Six protons and eight neutrons in the 0h11/2 shell with a delta force: bounds on the lowest T = 1 level

Six protons and eight neutrons occupy one j = 11/2 orbit, a finite basis of 24 states. In MeV,
H = −2 n₀ − 0.51 n₁ − 0.49 n₂ − 0.21 n₃ − 0.26 n₄ − 0.16 n₅ − 0.16 n₆ − 0.15 n₇ − 0.11 n₈ − 0.18 n₉ − 0.06 n₁₀ − 0.33 n₁₁,
where n_J counts the pairs of angular momentum J = 0, …, 11 (isospin 1 for even J, 0 for odd). The pair energies are those of an attractive contact force whose spin-triplet strength is 0.5 times its singlet strength, scaled and rounded. Bound E, the lowest of the 12,542 levels with isospin T = 1 and any total spin I.

Bounds are rounded outwards (lower ones down, upper ones up), and the certificate's collected terms down. Gaps and percentages come from the printed numbers.

⟨H⟩ depends only on the mean n_J ≥ 0, so minimizing it under any conditions that every state obeys bounds E from below. There are 14·13/2 = 91 pairs, so E ≥ 91·(−2) = −182. Written as a sum over pairs, T² fixes Y = n₀ + n₂ + n₄ + n₆ + n₈ + n₁₀ at T(T + 1)/2 + 3·14·12/8 = 64. These sum rules give −141.77, at n₀ = 64 and n₁ = 27.

The square of the rank-k multipole operator (k = 1, …, 11) can't be negative. Recoupled into pairs, it is G_k = 14 + 2 Σ R_k(J) n_J ≥ 0, with R_k(J) = −12(−1)^J{11/2 11/2 J; 11/2 11/2 k} (a 6j symbol). The isovector one (k ≥ 1) is G′_k = 42 + 2 (Σ_(J even) − 3 Σ_(J odd)) R_k(J) n_J ≥ 0. The ten holes form pairs too. In a channel of w = 2J + 1 (singlet) or 3(2J + 1) (triplet) states, reordering the operators counts h_J = n_J + w(1 − 2·14/24) ≥ 0 of them, so n₀ ≥ 1/2, n₁ ≥ 1/2, n₂ ≥ 5/2, n₃ ≥ 7/6, n₄ ≥ 9/2, n₅ ≥ 11/6, n₆ ≥ 13/2, n₇ ≥ 5/2, n₈ ≥ 17/2, n₉ ≥ 19/6, n₁₀ ≥ 21/2 and n₁₁ ≥ 23/6. The SO(5) quasi-spin Casimir gives n₀ = [(14 − v)(16 − v)/4 + t(t + 1) − 2]/12 at seniority v and reduced isospin t. State counting allows (v, t) = (0, 0), (2, 1), (4, 2), (4, 1) and (6, 3), with n₀ = 9/2, 7/2, 17/6, 5/2 and 5/2, and seven more, down to 1/2, so n₀ ≤ 9/2.

Of these 35 inequalities the minimum violates 20. Each step imposes the violated one that raises the bound most. Only the closest runners-up are named, and bounds come from the unrounded minima.
1. Imposing n₀ ≤ 9/2 gives E ≥ −51.93, at n₀ = 9/2, n₁ = 27 and n₂ = 119/2. In its place, G′₁₁ (which was −223) would give −55.78, G₅ (which was −145) would give −76.13 and G₃ (which was −159) would give −77.20.
2. G′₁₁ = 42 − (1352078 n₀ + 3432198 n₁ + 817190 n₂ + 1470942 n₃ + 245157 n₄ + 302841 n₅ + 33649 n₆ + 26565 n₇ + 1771 n₈ + 759 n₉ + 23 n₁₀ + 3 n₁₁)/676039 is −176 there. Imposing G′₁₁ ≥ 0 gives E ≥ −36.49, at n₀ = 9/2, n₂ ≈ 13.50, n₄ ≈ 46.00 and n₁₁ = 27. In its place, G₁ (which was −157) would give −38.45, G₃ (which was −103) would give −40.78 and G₁₁ (which was −21) would give −46.16.
3. G′₁ = 42 − (286 n₀ − 834 n₁ + 262 n₂ − 714 n₃ + 206 n₄ − 498 n₅ + 118 n₆ − 186 n₇ − 2 n₈ + 222 n₉ − 154 n₁₀ + 726 n₁₁)/143 is −195 there. Imposing G′₁ ≥ 0 gives E ≥ −30.57, at n₀ = 9/2, n₂ ≈ 24.15, n₅ ≈ 2.43, n₆ ≈ 35.35 and n₇ ≈ 24.57. In its place, G₁₁ (which was −28) would give −31.07.
4. G₁₁ = 14 − (1352078 n₀ − 1144066 n₁ + 817190 n₂ − 490314 n₃ + 245157 n₄ − 100947 n₅ + 33649 n₆ − 8855 n₇ + 1771 n₈ − 253 n₉ + 23 n₁₀ − n₁₁)/676039 is −25.3 there. Imposing G₁₁ ≥ 0 gives E ≥ −27.99, at n₀ = 9/2, n₁ ≈ 2.67, n₄ ≈ 28.89, n₅ ≈ 16.56, n₆ ≈ 30.61 and n₁₁ ≈ 7.76. In its place, G₁ (which was −82) would give −29.58.
5. G₁ = 14 − (286 n₀ + 278 n₁ + 262 n₂ + 238 n₃ + 206 n₄ + 166 n₅ + 118 n₆ + 62 n₇ − 2 n₈ − 74 n₉ − 154 n₁₀ − 242 n₁₁)/143 is −73.2 there. Imposing G₁ ≥ 0 gives E ≥ −26.95, at n₀ = 9/2, n₁ ≈ 3.31, n₂ ≈ 9.83, n₅ ≈ 9.34, n₈ ≈ 44.67, n₁₀ ≈ 5.00 and n₁₁ ≈ 14.35. In its place, G′₉ (which was −36) would give −27.46.
6. Imposing n₉ ≥ 19/6 gives E ≥ −26.75, at n₀ = 9/2, n₁ ≈ 3.44, n₂ ≈ 9.83, n₅ ≈ 7.87, n₈ ≈ 44.67, n₉ = 19/6, n₁₀ ≈ 5.00 and n₁₁ ≈ 12.52. In its place, G′₂ (which was −50) would give −26.76.
7. G′₂ = 42 + (10010 n₀ − 27510 n₁ + 7562 n₂ − 15990 n₃ + 2690 n₄ + 210 n₅ − 2590 n₆ + 13314 n₇ − 5110 n₈ + 12090 n₉ − 550 n₁₀ − 18150 n₁₁)/5005 is −36.6 there. Imposing G′₂ ≥ 0 gives E ≥ −26.67, at n₀ = 9/2, n₁ ≈ 3.44, n₂ ≈ 5.18, n₄ ≈ 13.94, n₅ ≈ 7.87, n₆ ≈ 13.62, n₉ = 19/6, n₁₀ ≈ 26.76 and n₁₁ ≈ 12.52. In its place, n₃ ≥ 7/6 would give −26.68.
8. Imposing n₃ ≥ 7/6 gives E ≥ −26.58, at n₀ = 9/2, n₁ ≈ 3.01, n₂ ≈ 4.42, n₃ = 7/6, n₄ ≈ 16.84, n₅ ≈ 7.04, n₆ ≈ 10.94, n₉ = 19/6, n₁₀ ≈ 27.29 and n₁₁ ≈ 12.61. In its place, n₈ ≥ 17/2 would give −26.63.
9. Imposing n₈ ≥ 17/2 gives E ≥ −26.54, at n₀ = 9/2, n₁ ≈ 3.047, n₂ ≈ 2.937, n₃ = 7/6, n₄ ≈ 23.236, n₅ ≈ 6.631, n₇ ≈ 0.4978, n₈ = 17/2, n₉ = 19/6, n₁₀ ≈ 24.826 and n₁₁ ≈ 12.491. In its place, G₅ (which was −5.3) would give −26.57.
10. G₃ = 14 − (6006 n₀ + 4998 n₁ + 3198 n₂ + 1006 n₃ − 1058 n₄ − 2450 n₅ − 2730 n₆ − 1722 n₇ + 294 n₈ + 2358 n₉ + 2574 n₁₀ − 2178 n₁₁)/3003 is −5.25 there. Imposing G₃ ≥ 0 gives E ≥ −26.53, at n₀ = 9/2, n₁ ≈ 3.27, n₂ ≈ 7.64, n₃ = 7/6, n₄ ≈ 5.31, n₅ ≈ 3.78, n₆ ≈ 16.55, n₇ ≈ 3.93, n₈ = 17/2, n₉ = 19/6, n₁₀ ≈ 21.51 and n₁₁ ≈ 11.68. In its place, G₇ (which was −18) would give −26.53.
11. G₅ = 14 − (14586 n₀ + 8466 n₁ − 102 n₂ − 5950 n₃ − 5695 n₄ − 307 n₅ + 4953 n₆ + 4269 n₇ − 2445 n₈ − 5625 n₉ + 4851 n₁₀ − 1089 n₁₁)/7293 is −14.2 there. Imposing G₅ ≥ 0 gives E ≥ −26.23, at n₀ = 9/2, n₁ ≈ 2.70, n₂ ≈ 4.54, n₃ = 7/6, n₄ ≈ 15.02, n₅ ≈ 6.25, n₆ ≈ 8.43, n₇ ≈ 1.60, n₈ = 17/2, n₉ = 19/6, n₁₀ ≈ 23.01 and n₁₁ ≈ 12.12.
12. G₇ = 14 − (461890 n₀ + 100130 n₁ − 204782 n₂ − 132430 n₃ + 127585 n₄ + 135185 n₅ − 114855 n₆ − 107031 n₇ + 182055 n₈ − 102985 n₉ + 27775 n₁₀ − 3025 n₁₁)/230945 is −6.40 there. Imposing G₇ ≥ 0 gives E ≥ −25.96, at n₀ = 9/2, n₁ = 7/4, n₂ ≈ 4.85, n₃ ≈ 3.77, n₄ ≈ 13.34, n₅ ≈ 3.32, n₆ ≈ 10.17, n₇ ≈ 3.05, n₈ = 17/2, n₉ = 19/6, n₁₀ ≈ 22.64 and n₁₁ ≈ 11.94. In its place, n₇ ≥ 5/2 would give −26.18.
Now all 35 hold, and G′₁₁ and n₃ ≥ 7/6 are no longer tight. For a certificate, subtract the conditions with rounded multipliers, collect terms, and give all 91 pairs the lowest coefficient:
H ≥ H − 1.093 (9/2 − n₀) − 0.04769 G′₁ − 0.06216 G₁₁ − 0.1103 G₁ − 0.06534 h₉ − 0.02452 G′₂ − 0.02303 h₈ − 0.1065 G₃ − 0.06494 G₅ − 0.04261 G₇ − 0.1853 (Y − 64)
≥ −1.1006 − 0.2730 n₀ − 0.2731 n₁ − 0.2731 n₂ − 0.2731 n₃ − 0.2731 n₄ − 0.2731 n₅ − 0.2731 n₆ − 0.2731 n₇ − 0.2731 n₈ − 0.2731 n₉ − 0.2732 n₁₀ − 0.2732 n₁₁
≥ −1.1006 − 91·0.2732 ≥ −25.97. The unrounded certificate, which isn't printed, proves the stronger −25.96.
Leaving out one group at a time, the linear program falls to −28.93 without the odd-rank G_k, to −27.14 without the G′_k and to −26.03 without the hole pairs, and can spare seniority or the even-rank G_k.

Trial states in this sector bound E from above. The one of seniority 0, with n_J ≈ 4.50, 1.04, 4.58, 2.42, 8.24, 3.81, 11.90, 5.19, 15.56, 6.58, 19.22, 7.96, gives E ≤ −24.39. The best T = 1 vector in 20,826 determinants (1 s), with n_J ≈ 4.42, 1.25, 4.84, 2.42, 8.38, 3.64, 11.88, 4.90, 15.40, 6.29, 19.07, 8.50, gives E ≤ −24.527. The best vector's excess of 1.443 MeV over −25.97 comes from the certificate's terms (multiplier times value in the unrounded state), led by 0.02452·21.6 for G′₂ (37%), 0.04769·8.65 for G′₁ (29%), 0.06534·3.12 for h₉ (14%), 0.02303·6.90 for h₈ (11%) and 1.093·0.0825 for (9/2 − n₀) (6%).

For O of the form a†a†a† (T1) or a†a†a (T2), the three-body terms of O†O + OO† ≥ 0 cancel, which leaves 61 matrix conditions on the n_J, of size ≤ 12. Step 12 violates 35, above all T2 at rank 7/2 and isospin 1/2. That one implies −16 n₀ − 20 n₁ + 22 n₂ + 3 n₃ + 12 n₄ − 6 n₅ + 5 n₆ + 11 n₇ + 8 n₈ + 86 n₉ − 21 n₁₀ − 29 n₁₁ ≥ 0, where step 12 has −246, and this cut alone gives −25.71. With all 61, a minimum (uncertified) has n_J ≈ 4.39, 1.30, 4.96, 2.46, 8.42, 3.65, 11.86, 4.74, 15.28, 6.13, 19.09, 8.72.
conditions | E ≥ | gap | time
sum rules | −141.77 | 1762% | <1 ms
linear program | −25.96 | 22% | 4 ms
+ T1 | −25.78 | 19% | 30 ms
+ T2 | −24.577 | 0.75% | 80 ms
Gaps to the upper bound are shares of the 6.653 MeV of binding below −17.874, the mean energy of all T = 1 states. So −24.577 ≤ E ≤ −24.527 MeV, with the lower bound from the T2 row, whose own certificate isn't printed.

For 14 nucleons, each isospin has its own value of Y, and so its own two lower bounds and upper bound:
T | levels | linear program | + T1, T2 | E ≤
0 | 7,334 | −25.00 | −24.04 | −22.78
1 | 12,542 | −25.96 | −24.58 | −24.52
2 | 6,594 | −24.00 | −23.01 | −21.94
3 | 1,532 | −23.94 | −22.61 | −22.53
4 | 152 | −20.79 | −20.05 | −19.11
5 | 6 | −19.02 | −19.01 | −19.00
This proves that T = 1 lies lowest, by at least 0.48 MeV.